Raising a lower bound with dressed operators: two C–N σ bonds and one lone pair of trimethylamine with its N–C4 bond stretched to 2.80 Å

Trimethylamine (C₃H₉N, SMILES CN(C)C, with its heavy atoms numbered from the left), with its N–C4 bond stretched from 1.45 to 2.80 Å. Bond lengths in Å: C1–N 1.45. We keep 6 electrons in 5 localized RHF/6-31G* orbitals, and freeze the other 28. Filled in the mean field: 1 = σ(C1–N), 2 = σ(N–C4), 3 = sp(N). Empty: 4 = σ*(C1–N), 5 = σ*(N–C4).

Let a_p and b_p remove an up and a down electron from orbital p, and E_pq = a_p†a_q + b_p†b_q. Then H = Σ h_pq E_pq + ½ Σ (pq|rs) (E_pq E_rs − δ_qr E_ps) is defined by these rounded integrals, with h_pq = h_qp and (pq|rs) = (qp|rs) = (rs|pq). Any others are set to zero. That can drop small repulsion integrals, apart from their mean field, which we add to h. With that and the rounding, this H is only a model of the active space. Energies are in millihartree.
h11 = −3312, h22 = −2207, h33 = −3078, h44 = −2197, h55 = −2140, h12 = −28, h13 = −217, h14 = 454, h15 = −8, h23 = −43, h24 = 10, h25 = −704, h34 = 44, h35 = −29, h45 = −16
(11|11) = 768, (11|22) = 371, (11|33) = 512, (11|44) = 675, (11|55) = 384, (22|22) = 409, (22|33) = 405, (22|44) = 346, (22|55) = 424, (33|33) = 765, (33|44) = 496, (33|55) = 429, (44|44) = 655, (44|55) = 363, (55|55) = 465
(12|12) = 24, (13|13) = 29, (14|14) = 167, (15|15) = 22, (23|23) = 34, (24|24) = 13, (25|25) = 183, (34|34) = 33, (35|35) = 39, (45|45) = 17
(11|12) = −6, (11|13) = 18, (11|14) = −61, (11|15) = −5, (11|23) = −10, (11|24) = −17, (11|25) = 173, (11|34) = −41, (11|35) = −6, (11|45) = 5, (22|12) = 15, (22|13) = 10, (22|14) = −73, (22|15) = 12, (22|23) = 18, (22|25) = 32, (22|34) = 3, (22|35) = 19, (33|13) = 32, (33|14) = −140, (33|15) = −5, (33|23) = −5, (33|24) = 10, (33|25) = 192, (33|34) = 8, (33|35) = 4, (33|45) = 22, (44|12) = −9, (44|13) = 11, (44|14) = −26, (44|15) = −6, (44|23) = −8, (44|24) = −15, (44|25) = 158, (44|34) = −32, (44|35) = −3, (44|45) = 8, (55|12) = 12, (55|13) = 13, (55|14) = −89, (55|15) = 9, (55|23) = 13, (55|24) = 3, (55|25) = 24, (55|35) = 17
(12|13) = −3, (12|14) = −12, (12|15) = 22, (12|23) = 14, (12|24) = −11, (12|25) = 4, (12|34) = 4, (12|35) = 15, (12|45) = −16, (13|14) = −17, (13|23) = −3, (13|25) = 9, (13|34) = −22, (13|35) = −3, (14|15) = −5, (14|24) = −8, (14|25) = −63, (14|34) = −9, (14|45) = −7, (15|23) = 14, (15|24) = −13, (15|35) = 15, (15|45) = −17, (23|24) = −5, (23|34) = 6, (23|35) = 35, (23|45) = −9, (24|25) = −5, (24|35) = −6, (24|45) = 13, (25|45) = 8, (34|35) = 7, (35|45) = −10

E₀ is the lowest energy of this finite-basis H for 6 electrons with total spin 0. ⟨H⟩ is linear in the moments γ_pq = ⟨E_pq⟩ and Γ(pq|rs) = ⟨E_pq E_rs⟩ − δ_qr γ_ps, the spin-free one- and two-electron reduced density matrices (RDMs). As H is real, we can take the state to be real, with γ_pq = γ_qp and Γ(pq|rs) = Γ(rs|pq) = Γ(qp|sr). Minimizing ⟨H⟩ over all values of the moments that meet a chosen set of necessary conditions is a semidefinite program, and gives a lower bound (the variational 2-RDM method, or bootstrap).

Our operators are the excitations E_pq, the triplet excitations M_pq = √6 b_p†a_q, the singlet pairs S_pq = b_q a_p + b_p a_q, the triplet pairs T_pq = √6 a_q a_p, the hole pairs S† and T†, and c_p = √2 a_p and c†. The square roots only clear fractions. Averaging a state over all directions of its spin leaves γ and Γ unchanged, so we always do so, for trial states too. Then γ and Γ determine the averages of our operators' products. Normal ordering gives
⟨S_pq†S_rs⟩ = Γ(pr|qs) + Γ(ps|qr)
⟨T_pq†T_rs⟩ = Γ(pr|qs) − Γ(ps|qr)
For holes, add 2δ_pq w_rs + 2δ_rs w_pq − δ_ps w_rq − δ_rq w_ps to each Γ(pq|rs), where w = δ − γ.

The N-representability conditions that we impose are:
- Sum rules, two for the number of electrons and one for the total spin: Σ γ_pp = 6, Σ_r Γ(pq|rr) = 5γ_pq and Σ_r Γ(pr|rq) = −γ_pq.
- Box bounds: 0 ≤ γ_pp ≤ 2, 0 ≤ Γ(pp|qq) ≤ 4, and any other γ is within ±1 and Γ within ±2.
- ⟨A†A⟩ ≥ 0 for each single operator A above.
- The square O†O has ⟨O†O⟩ ≥ 0 for every real combination O of the operators in a chosen basis, so that their moment matrix ⟨A†B⟩ is positive semidefinite. It has a block for each type of operator, and the constant 1 counts as type E. Complete blocks give the P (S, T), Q (S†, T†) and G (E, M) conditions.

This H is small enough to diagonalize, so we do that first. To make a trial state, we take the main kets of the exact lowest state, and optimize and round their amplitudes. This trial state, which we don't normalize, gives an upper bound. In its kets, pq creates the singlet pair a_p†b_q† + a_q†b_p†, and pp creates a_p†b_p†.
ψ = 50|11 22 33⟩ − 22|11 33 55⟩ − 4|22 33 44⟩ − 2|11 23 55⟩ + 2|33 44 55⟩ + |11 22 35⟩ − |11 22 44⟩ − |11 22 55⟩ + |11 33 45⟩ − |12 33 45⟩ − |13 22 44⟩
Its energy is U ≈ −10374.885, and its correlation energy, counted from its first ket, is 101. The orbitals hold 1.98, 1.67, 1.99, 0.02 and 0.33 electrons, each rounded separately. By the gap we mean U minus the lower bound, and by a gain or loss a rise or fall of the lower bound. We also solve with complete blocks beforehand, and use that bound and E₀ to judge our progress and decide when to stop.

We start with these operators in the basis:
Complete blocks: E, M
The bound is then −10392.33.

The solver's cost grows with the size of the moment matrix, so here we add dressed operators: fixed combinations of up to 8 terms, each of which takes only one row. To find candidates, we take the matrix that each block would have if it were complete, as 1 − θ times its value at the minimizer plus θ times its value in ψ. We search it for small submatrices with a negative eigenvalue, and round the lowest eigenvectors of the most promising. There are three ways to use each: imposing only its own square, adding it to the basis as one operator, so that it can mix with the others in its block, and adding each of its terms separately. Each way includes the one before. At each step we try each candidate as one operator, and keep the one that gains most. Afterwards we compare the three ways for the winner and a random sample of the others. Choices are made before rounding, and ties or very near ties are broken arbitrarily. Gains, losses and computed bounds follow from the rounded gaps, so a very small gain or loss shows as zero. Moments, matrix entries, weights and other diagnostics are each rounded from unrounded values, so they can disagree in the last digits, or show as zero when small. Numbers are computed in floating point unless they are called proved. Proved bounds are rounded outwards, and the windows between them come from the printed numbers, as do percentages. By the minimizer we mean the optimal moments, taken near their analytic centre if they aren't unique.

The dual solution is a certificate: it writes ⟨H⟩ as the bound plus nonnegative terms, such as weighted squares. A term's slack is its value in ψ, so the slacks add up to the gap and show where the bound, or ψ, falls short. In a tight certificate, an operator's square can therefore have a large weight only if the operator nearly annihilates ψ. A certificate's split into squares isn't unique, so squares that we quote in different places can come from different splits. If a square averages to −v at the minimizer, forcing it up to zero should raise the bound by about kv²/2, where k is its stiffness. A new operator often gains more than that, since it allows other squares too. One extra solve gives the stiffness of every square: 1/k = gᵀ(∇²Φ)⁻¹g, where g is the gradient of that average with respect to the independent moments, and Φ = −μ Σ log det is the interior-point solver's barrier, summed over the blocks and scalar inequalities, at the central path's point with μ = gap/200.

Step 1. The gap is 17.44. We try 13 candidates, and show 5.
Terms with most slack, taking at most one from each block: the square of M35 − 0.57 M54 − 0.56 M24 + 0.5 M15 + … with weight 24 has 3.7; the square of E54 − 0.94 E15 − 0.88 E35 + 0.79 + … with weight 50 has 3.7.
The minimizer has Γ(23|53) = −0.043 (0.00 in ψ; coefficient 70 in ⟨H⟩, counting every term with this moment), Γ(33|33) = 1.923 (1.99 in ψ), γ22 = 1.65, γ33 = 1.961, γ55 = 0.38, Γ(22|55) = 0.07 and Γ(25|52) = −0.03. For O = S33† + 0.9 S25†,
⟨O†O⟩ = [4 − 4γ33 + 2Γ(33|33)] + 0.81[2 − γ22 − γ55 + Γ(22|55) + Γ(25|52)] + 3.6Γ(23|53) = 0.002 + 0.008 − 0.155 = −0.145, against 0.004 in ψ.
θ | O | ⟨O†O⟩ | in ψ | k | kv²/2 | gain from its square | as one operator | as separate terms
0.7 | S44 + 0.7 S55 + 0.3 S22 + 0.1 S11 + 0.1 S33 | −0.17 | 0.033 | 15 | 0.22 | 0.18 | 0.18 | 1.73
0 | S22† + S33† + 0.8 S11† + 0.6 S55† + 0.2 S44† | −1.1 | 0.12 | 7.4 | 4.5 | 4.47 | 4.47 | 6.75
0.7 | S22† + 0.9 S33† + 0.8 S11† + 0.5 S55† + 0.1 S44† | −1.0 | 0.01 | 10 | 5.0 | 4.26 | 4.26 | 6.75
0 | S33† + 0.9 S25† | −0.15 | 0.004 | 110 | 1.2 | 1.66 | 1.66 | 1.88
0 | T35† + 0.7 T15† + 0.4 T12† | −0.047 | 0.0088 | 380 | 0.42 | 0.54 | 0.54 | 0.54
We keep S22† + S33† + 0.8 S11† + 0.6 S55† + 0.2 S44†. To see why S22† and S55† go together, note that S22†|11 33 55⟩ = S55†|11 22 33⟩. These kets have amplitudes −22 and 50 in ψ, so they cancel in S22† + 0.44 S55†. Its square averages to 0.0035 in ψ, against 0.65 for S22† alone.

Step 2. The gap is 12.97. We try 13 candidates, and show 5.
Slack in each block or other part of the certificate, leaving out any that rounds to zero: single operators 0.1, E 6.1, M 5.7, S† 1.1.
Terms with most slack: the square of E54 − 0.98 E35 − 0.81 E32 + 1.41 + … with weight 41 has 2.2; the square of M35 + 0.42 M34 + 0.39 M15 − 0.34 M54 + … with weight 33 has 2.2; the square of S22† + S33† + 0.8 S11† + 0.6 S55† + … with weight 8.9 has 1.1.
The minimizer has γ55 = 0.356 (0.331 in ψ). For A = T35† and B = T15†,
⟨A†A⟩ = 6 − 3γ33 − 3γ55 + Γ(33|55) − Γ(35|53) = 0
⟨A†B⟩ = −3γ13 + Γ(13|55) − Γ(15|53) = −0.026, ⟨B†B⟩ = 6 − 3γ11 − 3γ55 + Γ(11|55) − Γ(15|51) = 0.027
So O = A + 0.6B has ⟨O†O⟩ = −0.021, against 0.0049 in ψ.
θ | O | ⟨O†O⟩ | in ψ | k | kv²/2 | gain from its square | as one operator | as separate terms
0.7 | S44 + 0.6 S25 + 0.5 S55 + 0.2 S22 + 0.1 S11 − 0.05 S23 + 0.05 S33 | −0.10 | 0.011 | 74 | 0.37 | 0.35 | 0.35 | 1.39
0.7 | S25† + 0.9 S33† + 0.7 S11† + 0.1 S44† | −0.32 | 0.006 | 49 | 2.5 | 2.78 | 3.17 | 4.04
0 | T35† + 0.6 T15† | −0.021 | 0.0049 | 1700 | 0.37 | 0.58 | 0.58 | 0.59
0.7 | T25† − 0.6 T13† − 0.2 T14† − 0.05 T24† | −0.027 | 0.0022 | 150 | 0.05 | 0.07 | 0.07 | 0.17
0.7 | T35† + 0.4 T15† | −0.017 | 0.0017 | 3300 | 0.48 | 0.53 | 0.53 | 0.59
We keep S25† + 0.9 S33† + 0.7 S11† + 0.1 S44†. Note that S11†|22 33 44⟩ = S44†|11 22 33⟩. These kets have amplitudes −4 and 50 in ψ, so they cancel in S11† + 0.08 S44†. Its square averages to 0.00017 in ψ, against 0.026 for S11† alone.

Step 3. The gap is 9.80. We try 15 candidates, and show 6.
The minimizer has Γ(15|32) = −0.04 (0.00 in ψ; coefficient 28 in ⟨H⟩) and Γ(11|33) = 3.933 (3.960 in ψ). For A = S25† and B = S13†,
⟨A†A⟩ = 2 − γ22 − γ55 + Γ(22|55) + Γ(25|52) = 0.005
⟨A†B⟩ = Γ(12|35) + Γ(15|32) = −0.045, ⟨B†B⟩ = 2 − γ11 − γ33 + Γ(11|33) + Γ(13|31) = 0.01
So O = A + 0.9B has ⟨O†O⟩ = −0.068, against 0.0024 in ψ.
θ | O | ⟨O†O⟩ | in ψ | k | kv²/2 | gain from its square | as one operator | as separate terms
0.7 | S44 + 0.8 S55 + 0.35 S22 + 0.1 S11 − 0.1 S23 + 0.05 S33 | −0.10 | 0.010 | 13 | 0.07 | 0.04 | 0.04 | 0.38
0 | S13† + S22† + 0.5 S55† | −0.23 | 0.017 | 36 | 1.0 | 1.01 | 1.77 | 2.23
0.7 | S22† + 0.9 S13† − 0.7 S11† + 0.4 S25† + 0.4 S55† − 0.1 S44† | −0.33 | 0.012 | 33 | 1.8 | 1.73 | 1.94 | 3.25
0.7 | S13† + S22† + 0.4 S55† | −0.20 | 0.010 | 44 | 0.88 | 0.97 | 1.44 | 2.23
0 | S25† + 0.9 S13† | −0.068 | 0.0024 | 160 | 0.37 | 0.50 | 1.60 | 2.48
0.7 | T25† − 0.7 T13† − 0.05 T24† | −0.032 | 0.0020 | 140 | 0.07 | 0.06 | 0.06 | 0.10
We keep S22† + 0.9 S13† − 0.7 S11† + 0.4 S25† + 0.4 S55† − 0.1 S44†. Since S11† puts an electron into the nearly full σ(C1–N), it nearly annihilates ψ, and its square averages to only 0.026 there.

Step 4. The gap is 7.86. We try 14 candidates, and show 4.
Slack by part: E 4.4, M 2.4, S† 1.1.
Terms with most slack: the square of E54 − 0.71 E14 − 0.54 E12 + 1.35 + … with weight 62 has 1.5; the square of S33† + 0.96 S11† + 0.41 S25† + 0.29 S22† + … with weight 20 has 1.0.
θ | O | ⟨O†O⟩ | in ψ | k | kv²/2 | gain from its square | as one operator | as separate terms
0.7 | S44 + 0.6 S25 + 0.5 S55 + 0.22 S22 + 0.1 S11 − 0.1 S35 − 0.05 S23 + 0.04 S33 | −0.063 | 0.0067 | 76 | 0.15 | 0.15 | 0.15 | 0.38
0 | S13† + 0.9 S25† + 0.6 S22† − 0.6 S33† + 0.3 S55† | −0.11 | 0.013 | 42 | 0.25 | 0.29 | 0.82 | 1.31
0.7 | S13† + 0.8 S25† + 0.7 S22† − 0.6 S33† + 0.3 S11† + 0.3 S55† | −0.13 | 0.003 | 30 | 0.25 | 0.27 | 0.58 | 1.31
0.7 | T25† − 0.7 T13† − 0.2 T35† − 0.1 T12† − 0.05 T24† | −0.020 | 0.0022 | 71 | 0.01 | 0.02 | 0.02 | 0.03
We keep S13† + 0.9 S25† + 0.6 S22† − 0.6 S33† + 0.3 S55†. Since S33† puts an electron into the nearly full sp(N), it nearly annihilates ψ, and its square averages to only 0.0026 there.

Step 5. The gap is 7.04. We try 15 candidates, and show 5.
The minimizer has Γ(25|33) = −0.04 (0.00 in ψ; coefficient 384 in ⟨H⟩). For A = S35†, B = S23† and C = S13†,
⟨A†A⟩ = 2 − γ33 − γ55 + Γ(33|55) + Γ(35|53) = 0.005
⟨A†B⟩ = −γ25 + Γ(23|35) + Γ(25|33) = −0.016, ⟨B†B⟩ = 2 − γ22 − γ33 + Γ(22|33) + Γ(23|32) = 0.012
⟨A†C⟩ = −γ15 + Γ(13|35) + Γ(15|33) = 0.004, ⟨B†C⟩ = −γ12 + Γ(12|33) + Γ(13|32) = 0.001, ⟨C†C⟩ = 2 − γ11 − γ33 + Γ(11|33) + Γ(13|31) = 0.01
So O = A + 0.8B − 0.3C has ⟨O†O⟩ = −0.015, against 0.0019 in ψ.
θ | O | ⟨O†O⟩ | in ψ | k | kv²/2 | gain from its square | as one operator | as separate terms
0.7 | S44 + 0.6 S25 + 0.5 S55 + 0.21 S22 + 0.1 S11 − 0.1 S35 − 0.05 S23 + 0.03 S33 | −0.057 | 0.0063 | 80 | 0.13 | 0.13 | 0.13 | 0.25
0 | S35† + 0.8 S23† − 0.3 S13† | −0.015 | 0.0019 | 820 | 0.09 | 0.19 | 0.26 | 0.48
0.7 | S35† + 0.8 S11† + 0.8 S23† − 0.3 S13† + 0.08 S44† | −0.034 | 0.0020 | 300 | 0.17 | 0.23 | 0.32 | 0.64
0.7 | S35† + 0.9 S11† + 0.8 S23† + 0.1 S44† | −0.034 | 0.0045 | 280 | 0.16 | 0.21 | 0.31 | 0.51
0.7 | T25† − 0.8 T13† − 0.6 T14† − 0.6 T23† − 0.3 T35† − 0.2 T34† − 0.1 T24† | −0.025 | 0.0046 | 50 | 0.02 | 0.02 | 0.02 | 0.16
We keep S35† + 0.8 S11† + 0.8 S23† − 0.3 S13† + 0.08 S44†.

Step 6. The gap is 6.72. We try 15 candidates, and show 5.
The minimizer has Γ(24|54) = −0.016 (0.000 in ψ; coefficient 26 in ⟨H⟩), Γ(11|11) = 1.98, Γ(12|15) = 0.00, Γ(14|14) = −0.19, Γ(22|55) = 0.024, Γ(25|52) = −0.011 and Γ(44|44) = 0.020. For O = S44 + 0.8 S25 + 0.1 S11,
⟨O†O⟩ = 2Γ(44|44) + 0.64[Γ(22|55) + Γ(25|52)] + 0.02Γ(11|11) + 3.2Γ(24|54) + 0.4Γ(14|14) + 0.32Γ(12|15) = 0.040 + 0.008 + 0.040 − 0.051 − 0.076 + 0.000 = −0.039, against 0.0085 in ψ.
θ | O | ⟨O†O⟩ | in ψ | k | kv²/2 | gain from its square | as one operator | as separate terms
0 | S44 + 0.6 S55 + 0.5 S25 + 0.3 S22 + 0.1 S11 − 0.1 S23 + 0.1 S33 | −0.068 | 0.037 | 53 | 0.12 | 0.12 | 0.12 | 0.23
0 | S44 + 0.8 S25 + 0.1 S11 | −0.039 | 0.0085 | 70 | 0.05 | 0.06 | 0.06 | 0.06
0.7 | S44 + 0.9 S25 + 0.1 S11 − 0.1 S35 + 0.02 S33 | −0.048 | 0.0061 | 55 | 0.06 | 0.08 | 0.08 | 0.09
0.7 | S33† − 0.8 S12† + 0.5 S11† − 0.2 S15† + 0.06 S44† + 0.05 S45† + 0.03 S55† | −0.020 | 0.0031 | 540 | 0.11 | 0.11 | 0.20 | 0.67
0.7 | T25† − 0.8 T13† − 0.2 T14† − 0.05 T24† | −0.028 | 0.0022 | 49 | 0.02 | 0.02 | 0.02 | 0.07
We keep S33† − 0.8 S12† + 0.5 S11† − 0.2 S15† + 0.06 S44† + 0.05 S45† + 0.03 S55†. Note that S12†|12 33 45⟩ = −2 S45†|11 22 33⟩. These kets have amplitudes −1 and 50 in ψ, so they cancel in S12† − 0.04 S45†. Its square averages to 0.0024 in ψ, against 0.0053 for S12† alone.

Step 7. The gap is 6.52. We try 14 candidates, and show 5.
The minimizer has γ55 = 0.339 (0.331 in ψ) and Γ(15|32) = −0.009 (0.000 in ψ; coefficient 28 in ⟨H⟩). For A = T25† and B = T13†,
⟨A†A⟩ = 6 − 3γ22 − 3γ55 + Γ(22|55) − Γ(25|52) = 0.003
⟨A†B⟩ = Γ(12|35) − Γ(15|32) = 0.017, ⟨B†B⟩ = 6 − 3γ11 − 3γ33 + Γ(11|33) − Γ(13|31) = 0.011
So O = A − 0.8B has ⟨O†O⟩ = −0.017, against 0.0040 in ψ.
θ | O | ⟨O†O⟩ | in ψ | k | kv²/2 | gain from its square | as one operator | as separate terms
0.7 | S44 + 0.8 S25 + 0.1 S11 + 0.02 S33 | −0.050 | 0.0075 | 62 | 0.08 | 0.10 | 0.10 | 0.12
0 | S13† + S22† − 0.6 S25† + 0.5 S14† + 0.5 S55† − 0.05 S45† | −0.029 | 0.015 | 230 | 0.10 | 0.14 | 0.18 | 0.57
0.7 | S22† + 0.9 S13† + 0.5 S14† − 0.5 S25† + 0.45 S55† − 0.04 S45† | −0.029 | 0.0028 | 300 | 0.13 | 0.18 | 0.22 | 0.57
0 | T25† − 0.8 T13† | −0.017 | 0.0040 | 48 | 0.01 | 0.01 | 0.01 | 0.01
0.7 | T25† − 0.8 T13† − 0.05 T24† | −0.020 | 0.0020 | 48 | 0.01 | 0.02 | 0.02 | 0.02
We keep S22† + 0.9 S13† + 0.5 S14† − 0.5 S25† + 0.45 S55† − 0.04 S45†.

Step 8. The gap is 6.30. We try 14 candidates, and show 6.
The minimizer has Γ(33|33) = 1.979 (1.991 in ψ) and Γ(34|34) = −0.068 (−0.033 in ψ; coefficient 33 in ⟨H⟩). For A = S11†, B = S33†, C = S44† and D = S55†,
⟨A†A⟩ = 4 − 4γ11 + 2Γ(11|11) = 0.0374
⟨A†B⟩ = 2Γ(13|13) = 0.0115, ⟨B†B⟩ = 4 − 4γ33 + 2Γ(33|33) = 0.0100
⟨A†C⟩ = 2Γ(14|14) = −0.372, ⟨B†C⟩ = 2Γ(34|34) = −0.136, ⟨C†C⟩ = 4 − 4γ44 + 2Γ(44|44) = 3.95
⟨A†D⟩ = 2Γ(15|15) = −0.068, ⟨B†D⟩ = 2Γ(35|35) = −0.109, ⟨C†D⟩ = 2Γ(45|45) = −0.01, ⟨D†D⟩ = 4 − 4γ55 + 2Γ(55|55) = 3.30
So O = A + 0.9B + 0.13C + 0.05D has ⟨O†O⟩ = −0.0041, against 0.0081 in ψ.
θ | O | ⟨O†O⟩ | in ψ | k | kv²/2 | gain from its square | as one operator | as separate terms
0.7 | S44 + 0.8 S55 + 0.38 S22 + 0.1 S11 − 0.07 S23 + 0.04 S33 | −0.10 | 0.010 | 31 | 0.16 | 0.17 | 0.17 | 0.20
0.7 | S44 + 0.9 S55 + 0.4 S22 + 0.1 S11 − 0.1 S23 | −0.092 | 0.012 | 25 | 0.11 | 0.13 | 0.13 | 0.14
0.7 | S33† − 0.8 S14† + 0.7 S11† + 0.3 S12† + 0.3 S25† + 0.08 S44† − 0.07 S22† | −0.010 | 0.0016 | 1000 | 0.05 | 0.06 | 0.17 | 0.38
0 | S11† + 0.9 S33† + 0.13 S44† + 0.05 S55† | −0.0041 | 0.0081 | 5500 | 0.05 | 0.04 | 0.12 | 0.26
0 | T25† − 0.7 T14† − 0.6 T13† | −0.013 | 0.0049 | 89 | 0.01 | 0.00 | 0.00 | 0.02
0.7 | T25† − 0.7 T13† − 0.4 T14† − 0.3 T35† − 0.2 T34† − 0.1 T12† − 0.06 T24† | −0.017 | 0.0029 | 60 | 0.01 | 0.01 | 0.01 | 0.08
We keep S44 + 0.8 S55 + 0.38 S22 + 0.1 S11 − 0.07 S23 + 0.04 S33. Note that S44|22 33 44⟩ = S11|11 22 33⟩. These kets have amplitudes −4 and 50 in ψ, so they cancel in S44 + 0.08 S11. Its square averages to 0.0042 in ψ, against 0.030 for S44 alone.

Step 9. The gap is 6.13. We try 15 candidates, and show 5.
The minimizer has γ55 = 0.344 (0.331 in ψ) and γ44 = 0.022 (0.017 in ψ). For A = T14† and B = T25†,
⟨A†A⟩ = 6 − 3γ11 − 3γ44 + Γ(11|44) − Γ(14|41) = 0.0006
⟨A†B⟩ = Γ(12|45) − Γ(15|42) = 0.0058, ⟨B†B⟩ = 6 − 3γ22 − 3γ55 + Γ(22|55) − Γ(25|52) = 0.004
So O = A − 0.8B has ⟨O†O⟩ = −0.0061, against 0.0045 in ψ.
θ | O | ⟨O†O⟩ | in ψ | k | kv²/2 | gain from its square | as one operator | as separate terms
0.7 | S33† + 0.7 S11† + 0.7 S12† − 0.7 S14† + 0.08 S44† + 0.03 S55† − 0.02 S45† | −0.018 | 0.0023 | 760 | 0.12 | 0.15 | 0.29 | 0.62
0.7 | S33† − 0.8 S14† + 0.7 S11† + 0.08 S44† + 0.03 S55† | −0.010 | 0.0011 | 1100 | 0.06 | 0.06 | 0.24 | 0.56
0 | S12† + 0.3 S33† − 0.06 S45† + 0.02 S55† | −0.0063 | 0.0038 | 4700 | 0.09 | 0.09 | 0.15 | 0.49
0.7 | T25† − 0.8 T13† − 0.05 T24† | −0.011 | 0.0020 | 51 | <0.01 | 0.01 | 0.01 | 0.01
0 | T14† − 0.8 T25† | −0.0061 | 0.0045 | 1100 | 0.02 | 0.03 | 0.03 | 0.03
We keep S33† + 0.7 S11† + 0.7 S12† − 0.7 S14† + 0.08 S44† + 0.03 S55† − 0.02 S45†.

Step 10. The gap is 5.84. We try 13 candidates, and show 5.
Terms with most slack: the square of E14 − 0.19 E25 + 0.14 E22 − 0.44 + … with weight 408 has 1.2; the square of M14 + 0.55 M55 + 0.5 M22 + 0.5 M33 + … with weight 81 has 0.6.
The minimizer has Γ(11|25) = −0.030 (0.003 in ψ; coefficient 346 in ⟨H⟩) and Γ(11|22) = 3.305 (3.320 in ψ). For A = S12†, B = S15†, C = S23† and D = S45†,
⟨A†A⟩ = 2 − γ11 − γ22 + Γ(11|22) + Γ(12|21) = 0.0070
⟨A†B⟩ = −γ25 + Γ(11|25) + Γ(12|51) = −0.0050, ⟨B†B⟩ = 2 − γ11 − γ55 + Γ(11|55) + Γ(15|51) = 0.012
⟨A†C⟩ = −γ13 + Γ(12|23) + Γ(13|22) = −0.0031, ⟨B†C⟩ = Γ(12|53) + Γ(13|52) = 0.002, ⟨C†C⟩ = 2 − γ22 − γ33 + Γ(22|33) + Γ(23|32) = 0.009
⟨A†D⟩ = Γ(14|25) + Γ(15|24) = 0.112, ⟨B†D⟩ = −γ14 + Γ(14|55) + Γ(15|54) = −0.003, ⟨C†D⟩ = Γ(24|35) + Γ(25|34) = 0.021, ⟨D†D⟩ = 2 − γ44 − γ55 + Γ(44|55) + Γ(45|54) = 1.65
So O = A + 0.3B + 0.3C − 0.07D has ⟨O†O⟩ = −0.0040, against 0.0053 in ψ.
θ | O | ⟨O†O⟩ | in ψ | k | kv²/2 | gain from its square | as one operator | as separate terms
0 | S44 + 0.9 S25 + 0.1 S11 | −0.063 | 0.0093 | 57 | 0.11 | 0.10 | 0.14 | 0.14
0 | S44 + 0.8 S25 + 0.1 S11 | −0.057 | 0.0085 | 72 | 0.12 | 0.10 | 0.14 | 0.14
0 | S12† + 0.5 S23† + 0.4 S15† + 0.3 S22† − 0.3 S25† + 0.1 S55† − 0.09 S45† | −0.0056 | 0.0070 | 3500 | 0.05 | 0.07 | 0.16 | 0.43
0 | S12† + 0.3 S15† + 0.3 S23† − 0.07 S45† | −0.0040 | 0.0053 | 7700 | 0.06 | 0.07 | 0.16 | 0.23
0 | T25† − 0.5 T13† − 0.5 T14† − 0.4 T35† − 0.3 T34† − 0.1 T24† | −0.012 | 0.0041 | 110 | 0.01 | 0.01 | 0.01 | 0.08
We keep S12† + 0.5 S23† + 0.4 S15† + 0.3 S22† − 0.3 S25† + 0.1 S55† − 0.09 S45†.

With 10 dressed operators, the bound is −10380.57 and the gap is 5.68. We stop here, because the gap meets our target of 5.80. We did try 13 more candidates, which would have gained up to 0.16, but we leave them out. The operators' squares alone would leave a gap of 7.98, and their separate terms (19 operators) would leave 5.38.
For comparison, a greedy search with up to 10 plain operators picks these, with the gap after each: S22†, S33† and S55† → 13.49; S11†, S25† and S44† → 8.66; S13† → 6.55; S12†, S23† and S45† → 6.20.

Completing every block, which gives all of P, Q and G, would leave a gap of 4.67. Adding the T1 and T2 conditions as well, ⟨O†O + OO†⟩ ≥ 0 for every cubic O, would leave 2.083.

The sum-of-squares certificate for the conditions that we chose, rounded to rational numbers and verified in exact arithmetic, proves E₀ ≥ −10380.57. These are some of its main squares:
weight | operator | slack
449 | E14 − 0.13 E25 − 0.1 E52 − 0.26 + … | 1.2
195 | E11 + 0.98 E44 + 0.37 E31 − 1.59 + … | 0.5
107 | M14 + 0.27 M33 + 0.26 M55 + 0.23 M22 + … | 0.4
93 | E25 − 0.54 E55 − 0.52 E22 + 1.07 + … | 0.3
49 | M55 + 0.77 M33 + 0.54 M22 + 0.48 M25 + … | 0.2
4.2 | M25 − 0.97 M33 − 0.87 M22 − 0.43 M52 + … | 0.1
The sum E11 + E44 counts the electrons in σ(C1–N) and σ*(C1–N) together, and that number fluctuates much less than its parts: its variance is 0.0026 in ψ, against 0.028 for E11 alone.

With the trial state, we have proved −10380.57 ≤ E₀ ≤ −10374.88, a window of 5.69, or 5.6% of ψ's correlation energy. Our earlier diagonalization gave E₀ ≈ −10376.95, so the lower bound is off by 3.62 and the upper by 2.07.